Classical Heisenberg spins on the two-sublattice honeycomb lattice, with J₁, J₂′, J₃ and J₄

The infinite two-sublattice honeycomb lattice consists of the integer points (x, y) with x − y ≡ 1 (type A) or 2 (type B) mod 3, with metric R² = x² + xy + y². Each site has a classical unit vector S in three dimensions, and H = Σ J Sᵢ·Sⱼ, counting each pair once, with couplings labelled by symmetry class.

class | R² | example | pairs per site
1 | 1 | (1,0) to (0,1), A–B | 3/2
2′ | 3 | (2,0) to (0,1), B–B | 3/2
3 | 4 | (1,0) to (−1,0), A–B | 3/2
4 | 7 | (−2,0) to (0,1), A–B | 3

Bound the ground-state energy per site, E₀, for (J₁, J₂′, J₃, J₄) = (12, 5, 4, −2), (3, 1, 3, 1), (−20, −6, 2, 1) and (5, 4, −2, 2).

Decimal bounds are rounded outwards (lower ones down, upper ones up). Gaps come from the printed bounds.

The Luttinger–Tisza method relaxes |S| = 1 on every site to ⟨|S|²⟩ = 1 on average. The energy is then a quadratic form in Fourier modes, so E₀ ≥ min λ(k), where λ is the lowest eigenvalue of Λ = ½ Σ J e^(ik·r), summed over the separations r from one sublattice to another. Here k·r = ux + vy, and the sublattices are those of (1,0) and (0,1). The nonzero upper entries are
Λ₁₂ = (1/2)J₁(e^(iu) + e^(−iv) + e^(i(−u+v))) + (1/2)J₃(e^(i(2u−2v)) + e^(2iv) + e^(−2iu)) + (1/2)J₄(e^(i(3u−v)) + e^(i(2u+v)) + e^(i(u−3v)) + e^(i(−u−2v)) + e^(i(−2u+3v)) + e^(i(−3u+2v)))
Λ₂₂ = J₂′(cos(2u−v) + cos(u+v) + cos(u−2v))

Symmetric points of the zone, with some exact eigenvalues, are:
k₁ = (0°, 0°)
k₂ = (120°, 0°): −3J₂′/2, 0
k₃ = (120°, 60°)

For (12, 5, 4, −2), in terms of each class's mean C = ⟨Sᵢ·Sⱼ⟩, the energy per site is E = 18C₁ + (15/2)C₂′ + 6C₃ − 6C₄ ≥ −75/2. A squared sum of the spins a, b, c, … of a cluster is never negative, and averaging it over the cluster's symmetry images constrains these means. Brackets give the classes of its pairs. Elaborate squares can do better than simple ones, but are listed only where they match the best bound from λ.
On the centred triangle a (1,−1), b (1,0), c (2,0), d (0,1) [ab, bc, bd in class 1; ac, ad, cd in 2′], L₁ = ⟨|a + 2b + c + d|²⟩ = 7 + 12C₁ + 6C₂′ ≥ 0.
On the 4-site cluster a (1,−1), b (−1,0), c (0,1), d (0,2) [cd in 1; ab, ac, bc in 2′; ad, bd in 4], L₂ = ⟨|c + 2d − a − b|²⟩ = 7 + 4C₁ − 2C₂′ − 8C₄ ≥ 0.
On a (1,0), b (2,0), c (0,1), d (1,2) [ab, ac in 1; bc, bd, cd in 2′; ad in 3], L₃ = ⟨|2a + b + c + d|²⟩ = 7 + 8C₁ + 6C₂′ + 4C₃ ≥ 0.
On a (1,−1), b (2,0), c (0,1), d (0,2) [cd in 1; ab, ac, bc in 2′; bd in 3; ad in 4], L₄ = ⟨|b + c + 2d − a|²⟩ = 7 + 4C₁ − 2C₂′ + 4C₃ − 4C₄ ≥ 0. So E + 35/2 = (7/16)L₁ + (9/16)L₂ + (9/8)L₃ + (3/8)L₄ ≥ 0.
In floating point, λ = −12, −15/2, −5.7016 at the symmetric points. The least found is −13.3866, at k = (53.7°, 26.9°). A grid of N steps along each reciprocal period misses at most B(2π/N)²/8, where B sums bounds on Λ's second derivatives in those phases. With B = 172/3, the grids N = 8, 64, 8192 (refined only where needed, in interval arithmetic) have the least λ = −13.3246, −13.3842, −13.3866, and so prove E₀ ≥ −17.8, −13.454, −13.3867, in 0.3 s. The eigenvector there would need |S|² = (1.20, 0.80) on the sublattices.
Lyons and Kaplan fix ⟨|S|²⟩ on each type of site, so a shift of Λ’s diagonal that sums to zero costs unit spins nothing. Adding 259/100 on A and −259/100 on B lifts the least λ to −13.1216, at k = (29.7°, −29.7°). With B = 172/3, the grid N = 8192 has the least λ = −13.12159, and so proves E₀ ≥ −13.1216, in 0.1 s.
Coplanar spins at azimuth k·r + φ on the site at r (one φ for each sublattice), with k = (29.7°, −29.7°), φ = (0°, −170.5°), all at polar angle 90° (as whenever none is given), have C = (−0.731338, 0.343805, −0.222823, 0.199848) and E ≤ −13.1215. So −13.1216 ≤ E₀ ≤ −13.1215. Relative to the size of the upper bound, the gaps were 186% (bonds), 33% (squares), 2.0% (Luttinger–Tisza) and 0.00076% (Lyons–Kaplan, all from the grid and rounding).

For (3, 1, 3, 1), E = (9/2)C₁ + (3/2)C₂′ + (9/2)C₃ + 3C₄ ≥ −27/2.
On (−1,0), (0,1), (0,2) [bc in 1; ab in 2′; ac in 4], ⟨|a + b + 2c|²⟩ = 6 + 4C₁ + 2C₂′ + 4C₄, so L₅ = 3 + 2C₁ + C₂′ + 2C₄ ≥ 0. So E + 21/2 = (3/2)L₅ + (3/2)(1 + C₁) + (9/2)(1 + C₃) ≥ 0.
Here λ = −10.5934, −3/2, −2.5616 at the symmetric points. The least found is −10.5934, at k₁. That is weaker than the bound so far. The eigenvector at (0°, 0°) would need |S|² = (1.12, 0.88) on the sublattices.
Adding 3/2 on A and −3/2 on B lifts the least λ to −21/2, at k₁.
Collinear spins with k = (0°, 0°), φ = (0°, 180°) have C = (−1, 1, −1, −1) and E = −21/2. So E₀ = −21/2. The gaps were 29% (bonds) and 0 (squares).

For (−20, −6, 2, 1), E = −30C₁ − 9C₂′ + 3C₃ + 3C₄ ≥ −45.
On (1,0), (2,0), (0,1) [ab, ac in 1; bc in 2′], ⟨|2a − b − c|²⟩ = 6 − 8C₁ + 2C₂′, so L₆ = 3 − 4C₁ + C₂′ ≥ 0.
On the sites of L₅, ⟨|a − 2b + c|²⟩ = 6 − 4C₁ − 4C₂′ + 2C₄, so L₇ = 3 − 2C₁ − 2C₂′ + C₄ ≥ 0.
On (−1,0), (1,0), (0,1) [bc in 1; ac in 2′; ab in 3], ⟨|a + b − 2c|²⟩ = 6 − 4C₁ − 4C₂′ + 2C₃, so L₈ = 3 − 2C₁ − 2C₂′ + C₃ ≥ 0. So E + 33 = 3L₆ + 3L₇ + 3L₈ + 6(1 − C₁) ≥ 0.
Here λ = −34.6320, 0, −9.3693 at the symmetric points. The least found is −34.6320, at k₁. That is weaker than the bound so far. The eigenvector at (0°, 0°) would need |S|² = (0.65, 1.35) on the sublattices.
Adding −9 on A and 9 on B lifts the least λ to −33, at k₁.
Collinear spins with k = (0°, 0°), φ = (0°, 0°) have C = (1, 1, 1, 1) and E = −33. So E₀ = −33. The gaps were 36% (bonds) and 0 (squares).

For (5, 4, −2, 2), E = (15/2)C₁ + 6C₂′ − 3C₃ + 6C₄ ≥ −45/2.
On the sites of L₃, L₉ = ⟨|2a + b + c − d|²⟩ = 7 + 8C₁ − 2C₂′ − 4C₃ ≥ 0.
On the sites of L₂, ⟨|a + b + c + d|²⟩ = 4 + 2C₁ + 6C₂′ + 4C₄, so L₁₀ = 2 + C₁ + 3C₂′ + 2C₄ ≥ 0.
On the sites of L₄, L₁₁ = ⟨|a − b + c + 2d|²⟩ = 7 + 4C₁ − 2C₂′ − 4C₃ + 4C₄ ≥ 0. So E + 41/4 = (1/2)L₉ + (5/2)L₁₀ + (1/4)L₁₁ ≥ 0.
Here λ = −6.0934, −6, −9.7621 at the symmetric points. The least found is −9.7621, at k₃. With B = 130/3, the grids N = 8, 64, 8192 each have the least λ = −9.76209, and so prove E₀ ≥ −13.2, −9.815, −9.7621. The eigenvector at (120°, 60°) would need |S|² = (0.74, 1.26) on the sublattices.
Adding −2 on A and 2 on B lifts the least λ to −19/2, at k₃. With B = 130/3, the grid N = 8192 has the least λ = −19/2, and so proves E₀ ≥ −9.5001.
Collinear spins with k = (120°, 60°), φ = (0°, −120°) have C = (−1/3, −1/3, 1, −1/3) and E = −19/2. So −9.5001 ≤ E₀ ≤ −19/2. The gaps were 137% (bonds), 7.9% (squares), 2.8% (Luttinger–Tisza) and 0.0011% (Lyons–Kaplan, all from the grid and rounding).